A donor in a parabolic well and a parallel magnetic field

The confinement has ω_x = 0.25, and B = 0.5 lies along z. In effective atomic units and without spin, H = ½(p + A)² + 0.03125x² − 1/r, with A = (0, ½x, 0). Enclose E, the lowest level with odd parity under (x, y) → (−x, −y) and odd parity under z → −z, in the 3D continuum.

Bounds, including intermediate ones, are rounded outwards (lower ones down, upper ones up). Gaps and percentages come from the printed numbers.

Expanded, H = H₀ − 1/r with H₀ = ½p² + (5/32)x² + ½x p_y. Its normal modes have Ω⁴ − 0.3125Ω² = 0, or Ω = 0 and 0.5590, and motion along z is free. So its spectrum in the sector starts at E₀ ≈ 0.2795.

By the diamagnetic inequality in the half-space z > 0, 0.345(p + A)² − 1/r ≥ −0.125/0.69. The rest of H is at least 0.1041, so E ≥ −0.0771. Giving 0.095p² to the attraction puts its level n = 3 at −(1/18)/0.19. Then H₀ − 0.095p² has Ω⁴ − 0.253125Ω² = 0, or Ω = 0 and 0.5031, so it's at least 0.2515. Together, E ≥ −0.0409. From above, the trial function r² e^(−λr) with nℓ, m = 3d, −1 has ⟨H⟩ = 0.5λ² − (1/3)λ − 0.25 + 0.625/λ², and λ = 1.2 gives E ≤ 0.5041.

To prove E ≥ ε, show that H − ε has no negative eigenvalue. For a share t of the kinetic energy, write H − ε = [t(p² + λ²)/2 − 1/r] + W. The bracket is diagonal in the Sturmians, which are Coulomb functions with the common exponent λ and ⟨1/r⟩ = 1. Its entries are tλn − 1, with n = radial nodes + ℓ + 1, so only the first few are negative. If W ≥ 0, then W ≥ WP(PWP)⁻¹PW for any projector P (Aronszajn), and with P on a few Sturmians that leaves a finite matrix.

Now P takes all Sturmians with n ≤ N. The upper bound is Rayleigh–Ritz's in the same shells, with its own λ, and both are checked in interval arithmetic.
N | functions | λ | t | lower | upper | gap/binding | seconds, given λ
3 | 2 | 1.4 | 0.2 | 0.053 | 0.40 | 2.6 | 0.01
4 | 4 | 1.4 | 0.19 | 0.065 | 0.34 | 2.1 | 0.01
5 | 10 | 1.4 | 0.17 | 0.088 | 0.228 | 1.1 | 0.01
7 | 28 | 1.2 | 0.193 | 0.111 | 0.179 | 0.51 | 0.02
9 | 60 | 1.2 | 0.18 | 0.120 | 0.160 | 0.30 | 0.02
12 | 140 | 1.2 | 0.17 | 0.132 | 0.1513 | 0.15 | 0.08
16 | 336 | 1.5 | 0.108 | 0.1415 | 0.1475 | 0.045 | 0.6
18 | 480 | 1.5 | 0.106 | 0.1436 | 0.1470 | 0.026 | 2
With E₀ ≈ 0.27951, the binding energy obeys 0.1325 ≤ E₀ − E ≤ 0.1360, and relative gaps use its lower end. The earlier lower bounds fall short of the best upper one by 169% (diamagnetic inequality) and 142% (shared kinetic energy).

Keeping only the lowest angular momenta, at N = 12 and the same λ, with t searched afresh:
max ℓ | its weight in ψ at N = 18 (uncertified) | lower | upper
2 | 0.7131 | −0.08 | 0.32
4 | 0.2093 | 0.105 | 0.205
6 | 0.0554 | 0.119 | 0.170
8 | 0.0157 | 0.128 | 0.157

The best Ritz function's moments (uncertified), with the first trial's in brackets, are ⟨1/r⟩ ≈ 0.233 (0.400), ⟨x²⟩ ≈ 1.57 (2.78), ⟨y²⟩ ≈ 7.99 (2.78), ⟨z²⟩ ≈ 18.3 (4.17) and ⟨L_z⟩ ≈ −0.136 (−1.00).

Other levels, bounded the same way:
sector | level | lower | upper | level − E ≥ | ≤
even m, even in z | 1 | −0.42556 | −0.42555 | −0.57256 | −0.56915
even m, odd in z | 1 | 0.06440 | 0.06516 | −0.08260 | −0.07844
odd m, even in z | 1 | −0.03020 | −0.03002 | −0.17720 | −0.17362

Varying B:
B | E₀ | binding at least | at most
0.175 | 0.1526 | 0.0885 | 0.0914
0.35 | 0.2151 | 0.1131 | 0.1175
0.5 | 0.2795 | 0.1325 | 0.1360